Keeping one direction of a positive remainder for a quadratic-plus-quartic potential in two dimensions

(a) A particle in two dimensions has H = −∇² + V with V = r⁴/2 + 9r² (ħ²/2m = 1). E₀ is its lowest energy. Compare V with a solvable potential, then improve that bound by the Cauchy–Schwarz inequality.
(b) As in (a), with V = 2r⁴ + 9r².
(c) As in (a), with V = 4r⁴ + 9r².

Bounds are rounded outwards (lower ones down, upper ones up). Percentages come from the rounded numbers as printed.

(a) The ground state has no node, so work among radial states. Here ∇²ψ = ψ″ + ψ′/r, with weight r.

With the harmonic potential V₀ = 9r², H₀ has levels eₙ = 3(4n + 2). It has φ = e^(−3r²/2) at energy e₀ = 6 and a gap Δ = 12 above it. The remainder P = V − V₀ is nonnegative,
  V − V₀ = r⁴/2 ≥ 0
and dropping it gives E₀ ≥ 6.

Keep instead P ≥ |Pφ⟩⟨Pφ|/⟨P⟩ and H₀ ≥ e₀ + Δ(1 − |φ⟩⟨φ|). Their sum exceeds e₀ by at least the lower eigenvalue δ of a 2 × 2 matrix on the span of φ and Pφ, with trace Δ + ⟨P²⟩/⟨P⟩ and determinant Δ⟨P⟩. Averaging over the normalized φ², ⟨rⁿ⁺²⟩/⟨rⁿ⟩ = (n + 2)/6, so ⟨r⁴⟩ = 2/9 and ⟨r⁸⟩ = 8/27. Then
  ⟨P⟩ = ⟨r⁴/2⟩ = 1/9
  ⟨P²⟩ = ⟨r⁸/4⟩ = 2/27
  trace = 12 + (2/27)/(1/9) = 38/3 and determinant = 4/3
so E₀ ≥ 6 + δ = 6 + 19/3 − √((19/3)² − 4/3) = 37/3 − √349/3 > 6.10615. From above, φ itself gives E₀ ≤ 6 + 1/9 = 55/9 < 6.11112.

Take ψ = (1 + r²/4)φ with φ = e^(−7r²/4), so that ψ′/φ = −7r³/8 − 3r. Averaging over the normalized φ², ⟨rⁿ⁺²⟩/⟨rⁿ⟩ = (n + 2)/7, so ⟨r²⟩ = 2/7, ⟨r⁴⟩ = 8/49, ⟨r⁶⟩ = 48/343 and ⟨r⁸⟩ = 384/2401. Then
  norm = ⟨r⁴/16 + r²/2 + 1⟩ = 1/98 + 1/7 + 1 = 113/98
  kinetic = ⟨49r⁶/64 + 21r⁴/4 + 9r²⟩ = 3/28 + 6/7 + 18/7 = 99/28
  potential = ⟨r⁸/32 + 13r⁶/16 + 5r⁴ + 9r²⟩ = 12/2401 + 39/343 + 40/49 + 18/7 = 8419/2401
and E₀ ≤ (99/28 + 8419/2401)/(113/98) = 67633/11074 < 6.10737.

So 6.10615 ≤ E₀ ≤ 6.10737, a gap of 0.020% of the zero-point energy. Numerically (uncertified) E₀ ≈ 6.106858. On the same scale the lower bounds 6.00000 and 6.10615 miss it by 1.7% and 0.012%, and the upper bounds 6.11112 and 6.10737 by 0.070% and 0.0084%. The projection recovers 99.3% of what dropping P lost.

(b) With the harmonic potential V₀ = 49r²/4, H₀ has levels eₙ = (7/2)(4n + 2). It has φ = e^(−7r²/4) at energy e₀ = 7 and a gap Δ = 14 above it. The remainder P = V − V₀ + 4/3 is nonnegative,
  V − V₀ + 4/3 = 2r⁴ − 13r²/4 + 4/3 = 2(r² − 13/16)² + 5/384 ≥ 0
and dropping it gives E₀ ≥ 7 − 4/3 = 17/3.

Averaging over the normalized φ², ⟨rⁿ⁺²⟩/⟨rⁿ⟩ = (n + 2)/7, so ⟨r²⟩ = 2/7, ⟨r⁴⟩ = 8/49, ⟨r⁶⟩ = 48/343 and ⟨r⁸⟩ = 384/2401. Then
  ⟨P⟩ = ⟨2r⁴ − 13r²/4 + 4/3⟩ = 16/49 − 13/14 + 4/3 = 215/294
  ⟨P²⟩ = ⟨4r⁸ − 13r⁶ + 763r⁴/48 − 26r²/3 + 16/9⟩ = 1536/2401 − 624/343 + 109/42 − 52/21 + 16/9 = 31001/43218
  trace = 14 + (31001/43218)/(215/294) = 473471/31605 and determinant = 215/21
so E₀ ≥ 17/3 + δ = 17/3 + 473471/63210 − √((473471/63210)² − 215/21) > 6.3844. From above, φ itself gives E₀ ≤ 17/3 + 215/294 = 627/98 < 6.3980.

Take ψ = (1 + 2r²/5)φ with φ = e^(−2r²), so that ψ′/φ = −8r³/5 − 16r/5. Averaging over the normalized φ², ⟨rⁿ⁺²⟩/⟨rⁿ⟩ = (n + 2)/8, so ⟨r²⟩ = 1/4, ⟨r⁴⟩ = 1/8, ⟨r⁶⟩ = 3/32 and ⟨r⁸⟩ = 3/32. Then
  norm = ⟨4r⁴/25 + 4r²/5 + 1⟩ = 1/50 + 1/5 + 1 = 61/50
  kinetic = ⟨64r⁶/25 + 256r⁴/25 + 256r²/25⟩ = 6/25 + 32/25 + 64/25 = 102/25
  potential = ⟨8r⁸/25 + 76r⁶/25 + 46r⁴/5 + 9r²⟩ = 3/100 + 57/200 + 23/20 + 9/4 = 743/200
and E₀ ≤ (102/25 + 743/200)/(61/50) = 1559/244 < 6.3894.

So 6.3844 ≤ E₀ ≤ 6.3894, a gap of 0.078% of the zero-point energy. Numerically (uncertified) E₀ ≈ 6.38870. On the same scale the lower bounds 5.6666 and 6.3844 miss it by 11% and 0.067%, and the upper bounds 6.3980 and 6.3894 by 0.15% and 0.011%. The projection recovers 99.4% of what dropping P lost.

(c) With the harmonic potential V₀ = 16r², H₀ has levels eₙ = 4(4n + 2). It has φ = e^(−2r²) at energy e₀ = 8 and a gap Δ = 16 above it. The remainder P = V − V₀ + 49/16 is nonnegative,
  V − V₀ + 49/16 = 4r⁴ − 7r² + 49/16 = 4(r² − 7/8)² ≥ 0
and dropping it gives E₀ ≥ 8 − 49/16 = 79/16.

Averaging over the normalized φ², ⟨rⁿ⁺²⟩/⟨rⁿ⟩ = (n + 2)/8, so ⟨r²⟩ = 1/4, ⟨r⁴⟩ = 1/8, ⟨r⁶⟩ = 3/32 and ⟨r⁸⟩ = 3/32. Then
  ⟨P⟩ = ⟨4r⁴ − 7r² + 49/16⟩ = 1/2 − 7/4 + 49/16 = 29/16
  ⟨P²⟩ = ⟨16r⁸ − 56r⁶ + 147r⁴/2 − 343r²/8 + 2401/256⟩ = 3/2 − 21/4 + 147/16 − 343/32 + 2401/256 = 1049/256
  trace = 16 + (1049/256)/(29/16) = 8473/464 and determinant = 29
so E₀ ≥ 79/16 + δ = 79/16 + 8473/928 − √((8473/928)² − 29) > 6.6946. From above, φ itself gives E₀ ≤ 79/16 + 29/16 = 27/4 = 6.75.

Take ψ = (1 + r²)φ with φ = e^(−5r²/2), so that ψ′/φ = −5r³ − 3r. Averaging over the normalized φ², ⟨rⁿ⁺²⟩/⟨rⁿ⟩ = (n + 2)/10, so ⟨r²⟩ = 1/5, ⟨r⁴⟩ = 2/25, ⟨r⁶⟩ = 6/125 and ⟨r⁸⟩ = 24/625. Then
  norm = ⟨r⁴ + 2r² + 1⟩ = 2/25 + 2/5 + 1 = 37/25
  kinetic = ⟨25r⁶ + 30r⁴ + 9r²⟩ = 6/5 + 12/5 + 9/5 = 27/5
  potential = ⟨4r⁸ + 17r⁶ + 22r⁴ + 9r²⟩ = 96/625 + 102/125 + 44/25 + 9/5 = 2831/625
and E₀ ≤ (27/5 + 2831/625)/(37/25) = 6206/925 < 6.7092.

So 6.6946 ≤ E₀ ≤ 6.7092, a gap of 0.22% of the zero-point energy. Numerically (uncertified) E₀ ≈ 6.70571. On the same scale the lower bounds 4.9375 and 6.6946 miss it by 26% and 0.17%, and the upper bounds 6.7500 and 6.7092 by 0.66% and 0.052%. The projection recovers 99.4% of what dropping P lost.